Exactly solvable pieces for the spin-1/2 Heisenberg model on a modulated face-centred cubic lattice, J = (1, 1/3, 1/3, 1/2)

Spins 1/2 sit on an infinite face-centred cubic lattice with a periodic pattern of couplings. Its 3D cell has four sites (A1 to A4), and A4(1,1,0) is A4 shifted by (1,1,0) cells. Each cell's 24 bonds form four symmetry classes:
class 1, J₁ = 1: A1–A4, A1–A4(1,1,0), A2–A3, A2–A3(1,−1,0) (making chains)
class 2, J₂ = 1/3: A1–A2, A1–A2(−1,0,0), A1–A2(0,1,0), A1–A2(−1,1,0), A3–A4(0,0,−1), A3–A4(1,0,−1), A3–A4(0,1,−1), A3–A4(1,1,−1) (making sheets)
class 3, J₃ = 1/3: A1–A4(1,0,0), A1–A4(0,1,0), A2–A3(1,0,0), A2–A3(0,−1,0) (making chains)
class 4, J₄ = 1/2: A1–A1(1,0,0), A1–A1(0,1,0), A2–A2(1,0,0), A2–A2(0,1,0), A3–A3(1,0,0), A3–A3(0,1,0), A4–A4(1,0,0), A4–A4(0,1,0) (making sheets)
H = Σ J Sᵢ·Sⱼ counts each bond once, with ħ = 1. Bound the ground-state energy per site, e.

Decimal bounds are rounded outwards (lower ones down, upper ones up). Gaps and percentages come from the printed numbers.

Let cₖ be the mean of ⟨S·S⟩ over class k. The classes have 1, 2, 1 and 2 bonds per site, so e = c₁ + (2/3)c₂ + (1/3)c₃ + c₄. An operator inequality on a small piece, averaged over its symmetry copies, constrains c₁, c₂, c₃ and c₄ in any state. Minimizing e under such constraints gives a lower bound. A piece's sites are numbered as listed, and a sum of spins shares its letter with its quantum number.

Single bonds allow −3/4 ≤ c₁, c₂, c₃, c₄ ≤ 1/4, so e ≥ −9/4, with the optimum c = (−3/4, −3/4, −3/4, −3/4).

Stars.
(a) On the four-arm star {A1, A4, A4(1,0,0), A4(0,1,0), A4(1,1,0)}, K = S₂+S₃+S₄+S₅ and T = S₁+K give S₁·K = (1/2)T(T+1) − (1/2)K(K+1) − 3/8, with minimum −3/2 at (K, T) = (2, 3/2) (next −1 at (1, 1/2), then 0 at (0, 1/2)). Its bonds 1–2, 1–5 (class 1) and 1–3, 1–4 (class 3) give 2c₁ + 2c₃ ≥ −3/2, which the last optimum's −3 violates.
(b) On the six-arm star {A1, A2, A4, A2(−1,0,0), A2(0,1,0), A2(−1,1,0), A4(1,1,0)}, K = S₂+…+S₇ and T = S₁+K give S₁·K = (1/2)T(T+1) − (1/2)K(K+1) − 3/8, with minimum −2 at (K, T) = (3, 5/2) (next −3/2 at (2, 3/2), then −1 at (1, 1/2)). Its bonds 1–3, 1–7 (class 1) and 1–2, 1–4, 1–5, 1–6 (class 2) give 2c₁ + 4c₂ ≥ −2, which the last optimum's −9/2 violates.
(c) The six-arm star {A1, A4, A1(1,0,0), A1(−1,0,0), A1(0,1,0), A1(0,−1,0), A4(1,1,0)} has the levels of (b). Its bonds 1–2, 1–7 (class 1) and 1–3, 1–4, 1–5, 1–6 (class 4) give 2c₁ + 4c₄ ≥ −2, which the last optimum's −9/2 violates.
(d) On the eight-arm star {A1, A2, A4, A2(−1,0,0), A2(0,1,0), A4(1,0,0), A4(0,1,0), A2(−1,1,0), A4(1,1,0)}, K = S₂+…+S₉ and T = S₁+K give S₁·K = (1/2)T(T+1) − (1/2)K(K+1) − 3/8, with minimum −5/2 at (K, T) = (4, 7/2) (next −2 at (3, 5/2), then −3/2 at (2, 3/2)). Its bonds 1–3, 1–9 (class 1), 1–2, 1–4, 1–5, 1–8 (class 2) and 1–6, 1–7 (class 3) give 2c₁ + 4c₂ + 2c₃ ≥ −5/2, which the last optimum's −6 violates.
By (a), (b), (c) and (d), e = (1/12)(2c₁ + 2c₃) + (1/12)(2c₁ + 4c₂) + (1/4)(2c₁ + 4c₄) + (1/12)(2c₁ + 4c₂ + 2c₃) ≥ −1/8 − 1/6 − 1/2 − 5/24 = −1, now at c = (−1/2, −1/4, −1/4, −1/4).

Simplices.
(e) On the triangle {A1, A4, A4(1,0,0)}, T = S₁+S₂+S₃ gives S₁·S₂ + S₁·S₃ + S₂·S₃ = (1/2)T(T+1) − 9/8, with minimum −3/4 at T = 1/2 (next 3/4 at 3/2). Its bonds 1–2 (class 1), 1–3 (class 3) and 2–3 (class 4) give c₁ + c₃ + c₄ ≥ −3/4, which the last optimum's −1 violates.
By (b), (c) and (e), e = (1/6)(2c₁ + 4c₂) + (1/6)(2c₁ + 4c₄) + (1/3)(c₁ + c₃ + c₄) ≥ −1/3 − 1/3 − 1/4 = −11/12, now at c = (−1/2, −1/4, 0, −1/4).

Complete multipartite pieces.
(f) On the square pyramid {A1, A2, A4(1,0,0), A1(1,0,0), A1(0,−1,0)}, K = S₂+S₃, L = S₄+S₅ and T = S₁+K+L give S₁·K + S₁·L + K·L = (1/2)T(T+1) − (1/2)L(L+1) − (1/2)K(K+1) − 3/8, with minimum −2 at (K, L, T) = (1, 1, 1/2) (next −1 at (0, 1, 1/2)), up to swapping like groups of sites. Its bonds 3–4, 3–5 (class 1), 1–2, 2–4, 2–5 (class 2), 1–3 (class 3) and 1–4, 1–5 (class 4) give 2c₁ + 3c₂ + c₃ + 2c₄ ≥ −2, which the last optimum's −9/4 violates.
The new optimum also rests on a piece of an earlier kind.
(g) On the two-arm star {A1, A4, A4(1,1,0)}, K = S₂+S₃ and T = S₁+K give S₁·K = (1/2)T(T+1) − (1/2)K(K+1) − 3/8, with minimum −1 at (K, T) = (1, 1/2) (next 0 at (0, 1/2), then 1/2 at (1, 3/2)). Its two bonds of class 1 give 2c₁ ≥ −1, which the last optimum's −1 just meets.
By (g), (c), (e) and (f), e = (1/9)(2c₁) + (1/9)(2c₁ + 4c₄) + (1/9)(c₁ + c₃ + c₄) + (2/9)(2c₁ + 3c₂ + c₃ + 2c₄) ≥ −1/9 − 2/9 − 1/12 − 4/9 = −31/36, now at c = (−1/2, −1/6, 0, −1/4).

Pieces with weighted inner bonds.
(h) On the 5-site piece {A1, A4, A4(1,1,0), A2, A1(1,0,0)}, K = S₄+S₅, L = S₂+S₃+K and T = S₁+L give 2S₁·L + S₄·S₅ = T(T+1) − L(L+1) + (1/2)K(K+1) − 3/2, with minimum −11/4 at (K, L, T) = (0, 1, 1/2) and (1, 2, 3/2) (next −7/4 at (1, 1, 1/2)). Its bonds 1–2, 1–3 (class 1), 1–4, 4–5 (class 2) and 1–5 (class 4), counted with their weights, give 4c₁ + 3c₂ + 2c₄ ≥ −11/4, which the last optimum's −3 violates.
(i) On the 6-site piece {A1, A4(1,0,0), A4, A1(1,0,0), A1(0,−1,0), A4(1,1,0)}, K = S₁+S₂, L = S₃+S₄+S₅+S₆ and T = K+L give K·L + 3S₁·S₂ = (1/2)T(T+1) − (1/2)L(L+1) + K(K+1) − 9/4, with minimum −9/4 at (K, L, T) = (0, 0, 0), (0, 1, 1), (0, 2, 2) and (1, 2, 1) (next −5/4 at (1, 1, 0)). Its bonds 1–3, 1–6, 2–4, 2–5 (class 1), 1–2 (class 3) and 1–4, 1–5, 2–3, 2–6 (class 4), counted with their weights, give 4c₁ + 3c₃ + 4c₄ ≥ −9/4, which the last optimum's −3 violates.
(j) On the 7-site piece {A1, A4, A4(1,1,0), A2, A2(−1,1,0), A2(−1,0,0), A2(0,1,0)}, K = S₄+S₅, L = S₆+S₇, M = K+L, N = S₂+S₃+M and T = S₁+N give 2S₁·N + K·L = T(T+1) − N(N+1) + (1/2)M(M+1) − (1/2)L(L+1) − (1/2)K(K+1) − 3/4, with minimum −4 at (K, L, M, N, T) = (1, 1, 0, 1, 1/2) and (1, 1, 1, 2, 3/2) (next −3). Its bonds 1–2, 1–3 (class 1), 1–4, 1–5, 1–6, 1–7 (class 2) and 4–6, 4–7, 5–6, 5–7 (class 4), counted with their weights, give 4c₁ + 8c₂ + 4c₄ ≥ −4, which the last optimum's −13/3 violates.
(k) On the 7-site piece {A1, A4, A1(−1,0,0), A1(0,−1,0), A4(1,1,0), A1(1,0,0), A1(0,1,0)}, K = S₃+S₄, L = S₂+K, M = S₆+S₇, N = S₅+M, P = L+N and T = S₁+P give 3S₁·P + S₅·M + S₂·K = (3/2)T(T+1) − (3/2)P(P+1) + (1/2)N(N+1) − (1/2)M(M+1) + (1/2)L(L+1) − (1/2)K(K+1) − 15/8, with minimum −5 at (K, L, M, N, P, T) = (1, 1/2, 1, 1/2, 1, 1/2), (1, 1/2, 1, 3/2, 2, 3/2) and (1, 3/2, 1, 3/2, 3, 5/2) (next −4 at (0, 1/2, 1, 1/2, 1, 1/2) and (0, 1/2, 1, 3/2, 2, 3/2)), up to swapping like groups of sites. Its bonds 1–2, 1–5 (class 1), 2–3, 2–4, 5–6, 5–7 (class 3) and 1–3, 1–4, 1–6, 1–7 (class 4), counted with their weights, give 6c₁ + 4c₃ + 12c₄ ≥ −5, which the last optimum's −6 violates.
By (h), (i), (j) and (k), e = (4/49)(4c₁ + 3c₂ + 2c₄) + (11/147)(4c₁ + 3c₃ + 4c₄) + (31/588)(4c₁ + 8c₂ + 4c₄) + (4/147)(6c₁ + 4c₃ + 12c₄) ≥ −11/49 − 33/196 − 31/147 − 20/147 = −145/196, now at c = (−22/49, −29/196, 37/196, −25/98).

Trial states give upper bounds.
Put A3 and A4 down and A1 and A2 up, reversing with each step along the first or second axis. Then 4 of 4, 4 of 8, 0 of 4 and 8 of 8 bonds are antiparallel, so c = (−1/4, 0, 1/4, −1/4) and e ≤ −5/12 < −0.4166.
On each antiparallel bond of class 1 or 4, with i up and j down, now apply exp(−2iθ SˣᵢSʸⱼ), and write s = sin θ, u = cos θ. These gates commute, and a partner of spin S shortens a site's mean spin by u^(2S). Summing 2S over a site's partners gives m = 6. With g = uᵐ⁻¹, a gated bond's ⟨S·S⟩ is multiplied by gᵢgⱼ + s(gᵢ + gⱼ), and any other's by u^(2S) for each partner that its ends don't share:
  c₁ = −(1/4)u¹⁰ − (1/2)su⁵
  c₂ = 0
  c₃ = (1/4)u⁴
  c₄ = −(1/4)u¹⁰ − (1/2)su⁵
At s = 0.19, c ≈ (−0.2947, 0, 0.2323, −0.2947) and e ≤ −0.5119.
Or isolate the bonds {A1, A4} and {A2, A3}, repeated in every cell. Rotation-averaged ground states make all other bonds vanish. So e ≤ (−2 × 3/4)/4 = −3/8 = −0.375.

Each row keeps the pieces above it, except in the last column. Gaps run from the exact fractions above to the −0.5119 of the gated state, relative to its magnitude.
pieces added | inequalities kept for these pieces (the strongest for each left side) | e ≥ | gap | e ≥ from these and single bonds
single bonds | 8 | −2.2500 | 340% | −2.2500
stars | 48 | −1.0000 | 95% | −1.0000
simplices | 2 | −0.9167 | 79% | −1.0834
complete multipartite pieces | 23 | −0.8612 | 68% | −0.8889
pieces with weighted inner bonds | 315 | −0.7398 | 45% | −0.7398
The last column also rests on:
  2c₂ + c₄ ≥ −3/4, from equal weights on the triangle {A1, A2, A1(1,0,0)}
  2c₁ + 2c₃ + 4c₄ ≥ −2, from equal weights on the square pyramid {A1, A4, A4(1,1,0), A4(1,0,0), A4(0,1,0)}
  4c₁ + 4c₄ ≥ −3, from equal weights on the complete bipartite graph of 2 + 4 sites {A1, A4(1,0,0), A4, A1(1,0,0), A1(0,−1,0), A4(1,1,0)}
  for simplices, e = (1/3)c₁ + (1/3)(−c₃) + (2/3)(c₁ + c₃ + c₄) + (1/3)(2c₂ + c₄) ≥ −1/4 − 1/12 − 1/2 − 1/4 = −13/12
  for complete multipartite pieces, e = (1/9)c₁ + (1/18)(2c₁ + 2c₃ + 4c₄) + (2/9)(2c₁ + 3c₂ + c₃ + 2c₄) + (1/12)(4c₁ + 4c₄) ≥ −1/12 − 1/9 − 4/9 − 1/4 = −8/9
Of the inequalities kept in all rows together, 374 aren't printed above, as no bound in the table needs them.

So −0.7398 ≤ e ≤ −0.5119. The gated state leaves slack 0.9818 in (h), 0.5893 in (i), 1.6424 in (j) and 0.6246 in (k). Multiplied by 4/49, 11/147, 31/588 and 4/147, that is 35.2%, 19.3%, 38.0% and 7.5% of the gap of 0.2279. With e ≤ −0.5119, single bonds and the lettered inequalities force c₁ ≥ −0.500; −0.489 ≤ c₂ ≤ 0.233; c₃ ≥ −0.735; −0.608 ≤ c₄ ≤ 0.239.

Varying J₄ alone also uses:
  4c₄ ≥ −3/2, from equal weights on the four-arm star {A1, A1(1,0,0), A1(−1,0,0), A1(0,1,0), A1(0,−1,0)}
  6c₁ + 3c₃ + 2c₄ ≥ −13/4, from weights 3 (1–2, 1–3, 1–4) and 1 (2–3, 2–4) on the braced square {A1, A4(1,0,0), A4, A4(1,1,0)}
  4c₁ + 8c₂ + 2c₄ ≥ −7/2, from weights 2 (1–2, 1–3, 1–4, 1–5, 1–6, 1–7) and 1 (4–5, 6–7) on the 7-site piece {A1, A4, A4(1,1,0), A2, A2(0,1,0), A2(−1,0,0), A2(−1,1,0)}
  12c₂ + 8c₄ ≥ −4, from weights 2 (1–2, 1–3, 1–4, 1–5, 1–6, 1–7, 1–8, 1–9) and 1 (2–3, 4–5, 6–7, 8–9) on the four-triangle windmill {A1, A2, A1(1,0,0), A1(−1,0,0), A2(−1,1,0), A1(0,1,0), A2(0,1,0), A1(0,−1,0), A2(−1,0,0)}
  8c₂ + 12c₄ ≥ −5, from weights 2 (1–2, 1–3, 1–4, 1–5, 1–6, 1–7, 1–8, 1–9) and 1 (6–8, 6–9, 7–8, 7–9) on the 9-site piece {A1, A1(1,0,0), A1(−1,0,0), A1(0,1,0), A1(0,−1,0), A2, A2(−1,1,0), A2(−1,0,0), A2(0,1,0)}
The bound is then a broken line:
J₄ | optimal c | e ≥
0 to 7/36 | (−1/2, −1/4, −1/4, 1/4) | −3/4 + (1/2)J₄
7/36 to 11/36 | (−1/2, −3/16, −1/12, 0) | −47/72
11/36 to 13/36 | (−1/2, −3/20, 7/60, −3/20) | −101/180 − (3/10)J₄
13/36 to 37/90 | (−9/20, −3/20, 11/60, −1/4) | −22/45 − (1/2)J₄
37/90 to 41/60 | (−22/49, −29/196, 37/196, −25/98) | −95/196 − (25/49)J₄
41/60 to 5/6 | (−4/9, −5/36, 1/4, −5/18) | −49/108 − (5/9)J₄
5/6 to 11/9 | (−3/7, −1/7, 1/4, −2/7) | −37/84 − (4/7)J₄
11/9 to 3/2 | (−3/10, −1/10, 1/4, −7/20) | −17/60 − (7/10)J₄
3/2 to 2 | (−1/4, −1/16, 1/4, −3/8) | −5/24 − (3/4)J₄